Weighted clusters for the spin-1/2 ring-exchange model on the honeycomb lattice with third-neighbour bonds, J = (1, 1), K = 0.5

Spins 1/2 sit on the infinite honeycomb lattice with third-neighbour bonds. Its 2D cell has two sites (A1, A2), and A2(−1,0) is A2 shifted by (−1,0) cells. Each cell's six bonds form two symmetry classes:
class 1, J₁ = 1: A1–A2, A1–A2(−1,0), A1–A2(0,−1) (first neighbours, making a connected net)
class 2, J₂ = 1: A1–A2(1,−1), A1–A2(−1,1), A1–A2(−1,−1) (third neighbours, making separate nets)
H = Σ J Sᵢ·Sⱼ + K Σ R counts each bond once, with K = 0.5 and ħ = 1. Each cell has a term R on the rings A1–A2(−1,0)–A1(0,1)–A2, A1–A2(−1,1)–A1(0,1)–A2, A1–A2(0,−1)–A1(1,−1)–A2, A1–A2(0,−1)–A1(1,−1)–A2(1,−1), A1–A2(0,−1)–A1(1,0)–A2 and A1–A2–A1(1,0)–A2(1,−1). It is the cyclic permutation of the four spins plus its inverse. Bound the ground-state energy per site, e.

Bounds are rounded outwards (lower ones down, upper ones up). Unless stated otherwise, gaps and percentages come from the printed numbers.

Let c₁, c₂ be the means of ⟨S·S⟩ over each class and r that of ⟨R⟩ over the rings. Then e = 1.5 c₁ + 1.5 c₂ + 1.5 r. One bond has S·S = −3/4, 1/4 at total spin 0, 1, with levels −0.75, 0.25. R lies between −2 and 2. Term by term, e ≥ −3 × 0.75 − 3 × 1 = −5.2500.

Any state bounds e from above. These repeat a unit along the given cell vectors, perhaps with commuting or disjoint gates on top, so that interval arithmetic can evaluate them on the infinite lattice.
optimized unit | repeated by | e ≤
two unentangled spins | (1,0) (0,1) | −0.75 + 10⁻⁶
one 16-site cluster | (2,−2) (1,3) | −1.0827
one 16-site cluster joined by four 4-site gates | (2,−2) (1,3) | −1.2009

For Anderson's cluster bound, spread one cell's total couplings, 3 for c₁, 3 for c₂ and 3 for r, over the matching terms in a cluster, to make an operator W. Averaged over its symmetry copies, ⟨W⟩ = 2e in the ground state, so e ≥ λ/2 for its lowest eigenvalue λ. The weights can be tuned, and other terms added with weights that cancel over equivalent places, since neither changes that average. These are six of 49 clusters tried with tuned weights, each the best trade-off of bound and simplicity in its size range, except IV, picked as a weaker contrast:
I, a square with two of its 14 neighbours: A1, A2, A1(1,−1), A2(1,−1), A1(1,0), A2(0,−1)
II, a square with four of its 14 neighbours: A1, A2, A1(1,0), A2(0,−1), A1(1,−1), A2(1,−1), A1(−1,0), A2(0,1)
III, A1 with its six neighbours and four further sites: A1, A2, A2(−1,−1), A2(−1,0), A2(0,−1), A2(1,−1), A2(−1,1), A1(1,−1), A1(−1,1), A1(1,0), A1(0,1)
IV, a class-2 hexagon with six of its 24 neighbours: A1, A2(1,−1), A1(2,0), A2(1,1), A1(0,2), A2(−1,1), A2, A1(1,0), A1(0,1), A2(1,0), A2(0,1), A1(1,1)
V, A1 with its six neighbours and six further sites: A1, A2, A2(−1,0), A2(0,−1), A2(1,−1), A2(−1,1), A2(−1,−1), A1(1,0), A1(−1,0), A1(0,1), A1(0,−1), A1(1,−1), A1(−1,1)
VI, a class-1 bond with its ten neighbours and four further sites: A1, A2, A1(1,1), A2(−1,−1), A1(1,0), A1(0,1), A2(−1,0), A2(0,−1), A1(1,−1), A1(−1,1), A2(1,−1), A2(−1,1), A1(−1,0), A1(0,−1), A2(1,0), A2(0,1)

The table has certified lower bounds on e, with the number of free weights in brackets. The gap is from a row's best bound to the best trial state's energy, relative to 1.5759, that state's depth below the infinite-temperature energy 0.375.
cluster | sites | bonds by class | equal weights | tuned weights | added pair terms | added four-site terms | gap | seconds
I | 6 | 6+3 | −1.9301 | none free | none free | none free | 46% | <0.1
II | 8 | 6+5 | −1.7895 | −1.6536 (8) | −1.6363 (11) | −1.6316 (31) | 27% | 0.3
III | 11 | 11+7 | −1.5574 | −1.4852 (13) | −1.4612 (29) | not run | 17% | 0.7
IV | 12 | 12+9 | −2.0031 | −1.7276 (3) | −1.6957 (4) | −1.6155 (14) | 26% | 0.7
V | 13 | 15+9 | −1.4499 | −1.3990 (5) | −1.3888 (12) | −1.3499 (159) | 9.5% | 44
VI | 16 | 19+12 | −1.4544 | −1.3628 (14) | −1.3459 (32) | not run | 9.2% | 29
On VI, tuned weights close 36% of the gap from −1.4544 and added pair terms 6.7%. The 11 sites of III beat the 12 of IV by 0.1543.

Number the sites of VI from 1 to 16. Each row's terms share its weight evenly.
for | terms | equal weight | mean in a ground state of that W | tuned weight
c₁ | 1–2 | 3/19 | −0.407 | 0.546
c₁ | 1–7, 1–8, 2–5, 2–6 | 12/19 | 0.070 | 1.454
c₁ | 3–15, 3–16, 4–13, 4–14 | 12/19 | 0.074 | 0.061
c₁ | 5–11, 6–12, 7–10, 8–9 | 12/19 | −0.011 | 0.464
c₁ | 5–15, 6–16, 7–13, 8–14 | 12/19 | −0.299 | 0.349
c₁ | 9–11, 10–12 | 6/19 | −0.612 | 0.126
c₂ | 1–4, 2–3 | 0.5 | −0.289 | 0.633
c₂ | 1–11, 1–12, 2–9, 2–10 | 1 | −0.234 | 1.481
c₂ | 5–8, 6–7 | 0.5 | −0.045 | 0.471
c₂ | 5–16, 6–15, 7–14, 8–13 | 1 | −0.574 | 0.415
r | 1–7–6–2, 1–8–5–2 | 0.25 | −0.311 | 0.396
r | 1–2–5–11, 1–8–9–2, 1–12–6–2, 10–7–1–2 | 0.5 | −0.379 | 0.69
r | 5–2–3–15, 6–2–3–16, 13–4–1–7, 14–4–1–8 | 0.5 | −0.373 | 0.406
r | 6–2–5–15, 6–2–5–16, 13–7–1–8, 14–7–1–8 | 0.5 | −0.620 | 0.479
r | 1–8–9–11, 9–2–5–11, 10–7–1–12, 10–12–6–2 | 0.5 | −0.748 | 0.463
r | 5–16–3–15, 6–16–3–15, 13–4–14–7, 13–4–14–8 | 0.5 | −0.618 | 0.325
r | 9–8–5–11, 10–7–6–12 | 0.25 | −0.496 | 0.241
Equal weights let c₁ be −0.612 on 9–11 but 0.074 on the equivalent 3–15. Tuning gives these two terms the weights 0.063 and 0.015, and both means become −0.180 in a mixture of the tuned W's lowest states. For total Sᶻ = 0, 1, 2, 3, 4, W's lowest levels are −2.7256, −2.7193, −2.6752, −2.5185, −2.3450, and no other sector goes below the least of them. With these rounded weights, interval Cholesky factorization proves W ≥ −2.7256, so e ≥ −1.3628.

That optimum still tells apart operators that the lattice makes equivalent. Added terms equalize the sets (a), (b) and (c) in turn, each the best of up to four tried, using twelve of the 18 further free weights.
set | added terms | mean just before its turn | weight
(a) | S·S on 3–7, 3–8, 4–5, 4–6 | −0.016 | 0.17
(a) | S·S on 9–12, 10–11 | −0.076 | −0.06
(a) | S·S on 9–16, 10–15, 11–13, 12–14 | −0.229 | −0.11
(b) | S·S on 1–5, 1–6, 2–7, 2–8 | 0.038 | 0.27
(b) | S·S on 1–9, 1–10, 2–11, 2–12 | 0.034 | 0.01
(b) | S·S on 1–13, 1–14, 2–15, 2–16 | 0.046 | 0.03
(b) | S·S on 3–5, 3–6, 4–7, 4–8 | 0.021 | −0.07
(b) | S·S on 5–6, 7–8 | 0.035 | 0
(b) | S·S on 5–9, 6–10, 7–12, 8–11 | 0.031 | −0.11
(b) | S·S on 9–14, 10–13, 11–15, 12–16 | −0.146 | −0.12
(b) | S·S on 13–14, 15–16 | 0.029 | −0.01
(c) | S·S on 1–3, 2–4 | 0.021 | 0.16
(c) | S·S on 5–10, 6–9, 7–11, 8–12 | −0.016 | 0.05
(c) | S·S on 5–14, 6–13, 7–16, 8–15 | −0.001 | −0.04
(c) | S·S on 9–13, 10–14, 11–16, 12–15 | −0.047 | −0.17
The 17 earlier weights are now 0.64, 1.62, 0.08, 0.27, 0.34, 0.05, 0.75, 1.37, 0.46, 0.42, 0.36, 0.69, 0.41, 0.52, 0.49, 0.3, 0.23. With this rounding, W ≥ −2.6972, so e ≥ −1.3486, a gain of 0.0142. With unrounded weights, the three steps bring 55%, 27% and 18% of the gain. The table's −1.3459 comes from a separate certificate, with all 32 free weights tuned to seven decimals.

The best lower bound is the table's entry for VI with added pair terms, whose certificate isn't printed. So −1.3459 ≤ e ≤ −1.2009, which is 0.4509 to 0.5959 below the unentangled state's −0.75. Diagonalizing 20 sites with periods (4,−2) (1,2) gives an uncertified −1.2884.
uncertified mean | optimum of cluster VI | best trial state | difference × coefficient in e
c₁ | −0.1835 | −0.2155 | −0.0480
c₂ | −0.1629 | −0.0583 | 0.1569
r | −0.5508 | −0.5269 | 0.0359
The last column adds up to 0.1448, which differs from cluster VI's gap of 0.1450 owing to rounding.

Retuning cluster V, without added terms, at other values of K gives these bounds, beside its uncertified means:
K | e ≥ | c₁ | c₂ | r
−0.1 | −1.0592 | −0.34 | −0.31 | 0.27
0.1 | −0.9811 | −0.29 | −0.35 | −0.03
0.3 | −1.0989 | −0.23 | −0.29 | −0.37
0.7 | −1.7681 | −0.21 | −0.05 | −0.66
0.9 | −2.1740 | −0.22 | 0.01 | −0.69
1.3 | −3.0099 | −0.22 | 0.04 | −0.70
Used as a trial state at another K, the original ground state has energy e + (3r)(K − 0.5), which can't be below that row's bound. Since e ≤ −1.2009, K = 1.3 gives r ≥ (−3.0099 + 1.2009)/2.4 ≥ −0.754 and K = 0.1 gives r ≤ (−0.9811 + 1.2009)/(−1.2) ≤ −0.183.